A particle in a polyiamond of 43 triangles

▲A ·· ▲B ·· ▲C ▼D ▲E ▼F ▲G ·· ··
▼H ▲I ▼J ▲K ▼L ▲M ▼N ▲O ▼P ▲Q ··
▲R ▼S ▲T ▼U ▲V ▼W ▲X ▼Y ▲Z ▼a ▲b
▼c ▲d ▼e ▲f ▼g ▲h ▼i ▲j ▼k ·· ▼l
·· ▼m ·· ▼n ▲o ▼p ▲q ·· ·· ·· ··

These equilateral triangles of side 1 are joined along their common edges. Bound the lowest eigenvalue λ₁ of the continuum −∇² with hard walls. How fast do the bounds converge?

Bounds are rounded outwards (lower ones down, upper ones up), and the tabulated levels μ are rounded down. Gaps and errors come from the printed numbers.

The area is 43√3/4, so Faber–Krahn gives λ₁ ≥ 0.9757. Along the three lattice directions, chord lengths ℓ are at most (6, 5, 5) in T, U and V; (5, 5, 5) in K, e, f, g and h; (6, 5, 4) in W, X and Y. Each chord costs at least π²/ℓ², |∇ψ|² is 2/3 of the three squared derivatives' sum, and no triangle, listed or not, has a smaller Σ1/ℓ² than the first, so λ₁ ≥ (2π²/3)(1/36 + 1/25 + 1/25) ≥ 0.7091.

Crouzeix–Raviart functions are linear on each triangle and match only at edge midpoints. Their lowest level μ obeys μu = 16u − 4s, where s sums u over the other edges of an edge's two triangles. By Collatz–Wielandt, the largest s/u for any positive u on the 53 inner edges bounds μ from below:

edge | u | s | s/u ≤
AH | 6 | 22 | 3.667
BJ | 25 | 37 + 53 = 90 | 3.600
CD | 17 | 40 + 23 = 63 | 3.706
CL | 40 | 17 + 63 + 68 = 148 | 3.700
DE | 23 | 17 + 22 + 46 = 85 | 3.696
EF | 22 | 23 + 46 + 12 = 81 | 3.682
EN | 46 | 23 + 22 + 68 + 58 = 171 | 3.718
FG | 12 | 22 + 21 = 43 | 3.584
GP | 21 | 12 + 43 + 22 = 77 | 3.667
HI | 22 | 6 + 37 + 38 = 81 | 3.682
IJ | 37 | 25 + 22 + 38 + 53 = 138 | 3.730
IS | 38 | 22 + 37 + 28 + 52 = 139 | 3.658
JK | 53 | 25 + 37 + 63 + 73 = 198 | 3.736
KL | 63 | 40 + 53 + 73 + 68 = 234 | 3.715
KU | 73 | 53 + 63 + 71 + 83 = 270 | 3.699
LM | 68 | 40 + 63 + 68 + 82 = 253 | 3.721
MN | 68 | 46 + 68 + 82 + 58 = 254 | 3.736
MW | 82 | 68 + 68 + 87 + 81 = 304 | 3.708
NO | 58 | 46 + 68 + 43 + 59 = 216 | 3.725
OP | 43 | 21 + 58 + 59 + 22 = 160 | 3.721
OY | 59 | 58 + 43 + 68 + 49 = 218 | 3.695
PQ | 22 | 21 + 43 + 18 = 82 | 3.728
Qa | 18 | 22 + 29 + 14 = 65 | 3.612
RS | 28 | 38 + 13 + 52 = 103 | 3.679
Rc | 13 | 28 + 18 = 46 | 3.539
ST | 52 | 38 + 28 + 71 + 57 = 194 | 3.731
TU | 71 | 73 + 52 + 57 + 83 = 265 | 3.733
Te | 57 | 52 + 71 + 38 + 51 = 212 | 3.720
UV | 83 | 73 + 71 + 87 + 79 = 310 | 3.735
VW | 87 | 82 + 83 + 79 + 81 = 325 | 3.736
Vg | 79 | 83 + 87 + 61 + 64 = 295 | 3.735
WX | 81 | 82 + 87 + 68 + 65 = 302 | 3.729
XY | 68 | 59 + 81 + 65 + 49 = 254 | 3.736
Xi | 65 | 81 + 68 + 56 + 37 = 242 | 3.724
YZ | 49 | 59 + 68 + 29 + 26 = 182 | 3.715
Za | 29 | 18 + 49 + 26 + 14 = 107 | 3.690
Zk | 26 | 49 + 29 + 17 = 95 | 3.654
ab | 14 | 18 + 29 + 4 = 51 | 3.643
bl | 4 | 14 | 3.500
cd | 18 | 13 + 38 + 15 = 66 | 3.667
de | 38 | 57 + 18 + 15 + 51 = 141 | 3.711
dm | 15 | 18 + 38 = 56 | 3.734
ef | 51 | 57 + 38 + 61 + 34 = 190 | 3.726
fg | 61 | 79 + 51 + 34 + 64 = 228 | 3.738
fn | 34 | 51 + 61 + 15 = 127 | 3.736
gh | 64 | 79 + 61 + 56 + 43 = 239 | 3.735
hi | 56 | 65 + 64 + 43 + 37 = 209 | 3.733
hp | 43 | 64 + 56 + 21 + 18 = 159 | 3.698
ij | 37 | 65 + 56 + 17 = 138 | 3.730
jk | 17 | 26 + 37 = 63 | 3.706
no | 15 | 34 + 21 = 55 | 3.667
op | 21 | 43 + 15 + 18 = 76 | 3.620
pq | 18 | 43 + 21 = 64 | 3.556

So μ ≥ 16 − 4×228/61 = 64/61, from fg. Liu's bound 1/λ₁ ≤ 1/μ + (0.1893h)² allows for what such functions miss on triangles of side h. With h = 1 it gives λ₁ ≥ 1.011. From above, take a continuous piecewise linear ψ with these values on the lattice with h = 1/2, where dots lie on the wall:

     ·       ·       ·   ·   ·   ·   ·
   ·   ·   ·   ·   ·   4   6   5   3   ·
 ·   0   ·   2   ·   7  11  11   9   5   ·
   ·   2   5   8  11  15  16  14  10   5   ·
     ·   5  10  14  17  19  18  14   9   4   ·
   ·   4   9  13  17  19  18  16  11   6   2   ·
 ·   2   6  10  14  17  17  14  11   6   ·   0   ·
   ·   3   5   9  12  13  10   7   4   ·   ·   ·
     ·   1   ·   6   8   7   ·   ·   ·       ·
       ·   ·   ·   3   4   2   ·
         ·       ·   ·   ·   ·   ·

With Σψ² = 6787 and Σψψ′ = 18673 over neighbouring pairs, λ₁ ≤ 32(20361 − 18673)/(20361 + 18673) ≤ 1.384. On finer meshes, the same two methods give:

h | edges | μ | lower | upper | gap/upper | time
1/2 | 235 | 1.2134 | 1.2003 | 1.3720 | 13% | 20 ms
1/4 | 986 | 1.25315 | 1.24964 | 1.31599 | 5.0% | 30 ms
1/8 | 4036 | 1.26988 | 1.26897 | 1.29563 | 2.1% | 0.1 s
1/16 | 16328 | 1.27693 | 1.27670 | 1.28772 | 0.86% | 1.2 s (also bounding λ₂ to λ₅)

Given λ₂ ≥ 2.55 from the last mesh, Lehmann–Goerisch with 3437 quartic functions narrows this to 1.282153 ≤ λ₁ ≤ 1.282206.

Against λ₁ ≈ 1.28218, halving h divides the lower bound's error by 2.52, 2.46 and 2.41 in turn, and the upper bound's by 2.66, 2.51 and 2.43. The widest corners are 300°, where ψ grows as r^(3/5), so the factor should tend to 2^(6/5) = 2.30 rather than 4.